Pairing of 6 active nucleons in orbits of a spherical Nilsson potential: quasi-spin bounds

Above a frozen core, the model keeps five levels (1d5/2, 0h11/2, 1d3/2, 2s1/2, 0h9/2) at ε = 0, 1.4, 2.4, 2.7, 6.7 MeV, with room for Ω = 3, 6, 2, 1, 5 time-reversed pairs. All 6 nucleons are paired (seniority 0). With p_j pairs in level j, and S₊ = Σ S_j₊ creating a pair in any state,
H = 2.8 p₂ + 4.8 p₃ + 5.4 p₄ + 13.4 p₅ − G S₊S₋, G = 0.4 MeV.
Bound the lowest energy E in this sector.

Bounds are rounded outwards (lower ones down, upper ones up), and the terms that go into them to the safe side. Gaps come from the printed numbers, unless stated otherwise.

The levels are quasi-spins 3/2, 3, 1, 1/2, 5/2, with S_j₊S_j₋ = p_j(Ω_j − p_j + 1). The Fermi sea p = (3, 0, 0, 0, 0) gives E ≤ 0 − 0.4·(3·1) = −1.2. The total quasi-spin is ≤ 17/2, so its Casimir gives S₊S₋ ≤ 3·15 = 45 and E ≥ 0 − 0.4·45 = −18. The state φ that attains 45 fills each level to 3/17, and has energy (3/17)·98.8 − 18 ≤ −0.56.

Schur complement. The state φ draws 3 of 17 places without replacement, so its energy variance is (3·14/16)·[1020.08/17 − (98.8/17)²] ≤ 68.849. Orthogonal to φ the quasi-spin is ≤ 15/2, so S₊S₋ ≤ 2·14 and H ≥ 0 − 0.4·28 = −11.2. With φ's energy rounded down, the lower root of (−0.565 − E)(−11.2 − E) = 68.849 gives E ≥ −15.74.

Cooper pairs as bosons. Since p_j ≥ S_j₊S_j₋/Ω_j, Cauchy–Schwarz shows that each pair has at least the energy z, for any z < 0 with G Σ Ω_j/(2ε_j − z) ≤ 1. At z = −3.412 that sum is 0.4·(3/3.412 + 6/6.212 + 2/8.212 + 1/8.812 + 5/16.812) < 1, so E ≥ 3·(−3.412) ≥ −10.24.

Cauchy–Schwarz. With weights w = 0.29, 0.387, 0.129, 0.059, 0.135 of sum 1, S₊S₋ ≤ Σ S_j₊S_j₋/w_j, so H ≥ Σ f_j(p_j) with convex f_j:
f₁ = −(0.4/0.29) p(4 − p), increments −4.14, −1.38, 1.38
f₂ = 2.8 p − (0.4/0.387) p(7 − p), increments −3.40, −1.33, 0.73, 2.80, 4.87, 6.93
f₃ = 4.8 p − (0.4/0.129) p(3 − p), increments −1.40, 4.80
f₄ = 5.4 p − (0.4/0.059) p(2 − p), increments −1.38
f₅ = 13.4 p − (0.4/0.135) p(6 − p), increments −1.41, 4.51, 10.44, 16.36, 22.29
The 3 smallest increments end at −1.41 (next: −1.40) and give p = (1, 1, 0, 0, 1), so E ≥ −4.138 − 3.402 + 0 + 0 − 1.415 ≥ −8.96.

Barta. No off-diagonal element of H is positive, so E is at least the least local energy Hψ/ψ of any ψ > 0. With the amplitude Π x_j^p_j on each placement of the 3 pairs, Hψ/ψ = Σ 2ε_j p_j − G[3 + (Σ p_j/x_j)(Σ (Ω_j − p_j) x_j)]. For x = 1, 0.549, 0.414, 0.39, 0.203, the five lowest of the 29 fillings p and the highest are
(0, 3, 0, 0, 0): 8.4 − 0.4·(3 + 5.465·6.88) ≥ −7.84
(3, 0, 0, 0, 0): 0 − 0.4·(3 + 3·5.527) ≥ −7.84
(0, 1, 2, 0, 0): 12.4 − 0.4·(3 + 6.653·7.15) ≥ −7.83
(0, 0, 2, 1, 0): 15 − 0.4·(3 + 7.396·7.309) ≥ −7.83
(0, 0, 0, 0, 3): 40.2 − 0.4·(3 + 14.779·7.918) ≥ −7.81
(1, 0, 0, 0, 2): 26.8 − 0.4·(3 + 10.853·7.121) ≥ −5.32
So E ≥ −7.84.

The projected BCS state (S₁₊ + 0.56 S₂₊ + 0.41 S₃₊ + 0.38 S₄₊ + 0.18 S₅₊)³|0⟩/3! has a squared norm of about 19.0, the t³ coefficient of (1 + t)³ (1 + 0.3136 t)⁶ (1 + 0.1681 t)² (1 + 0.1444 t) (1 + 0.0324 t)⁵. It has ⟨p⟩ ≈ 1.40, 1.17, 0.221, 0.0960, 0.113 and, from unrounded values, Σ 2ε_j⟨p_j⟩ ≤ 6.35819 and ⟨S₊S₋⟩ ≥ 34.18108, so E ≤ 6.35819 − 0.4·34.18108 ≤ −7.3142. Barta's least and greatest local energies Hψ/ψ for a converged ψ > 0 (29 components, 10 ms) give −7.3206 ≤ E ≤ −7.3205, with ⟨p⟩ ≈ 1.40, 1.16, 0.220, 0.0950, 0.118. That upper bound is a gain of 6.1205 MeV on the sea, of which this projected state misses 0.10%.

The column G = 0.4 gives the gap from each lower bound above to −7.3205, as a share of that gain. The other two use their own gains, and retuned, unrounded bounds.
method | G = 0.1 | G = 0.4 | G = 1.6 | time
Casimir | 2844% | 174% | 29% | <1 ms
Schur | 4153% | 138% | 4.7% | <1 ms
bosons | 20% | 48% | 19% | 0.1 s
Cauchy–Schwarz | 1.7% | 27% | 18% | 50 ms
Barta | 143% | 8.5% | 0.48% | 30 ms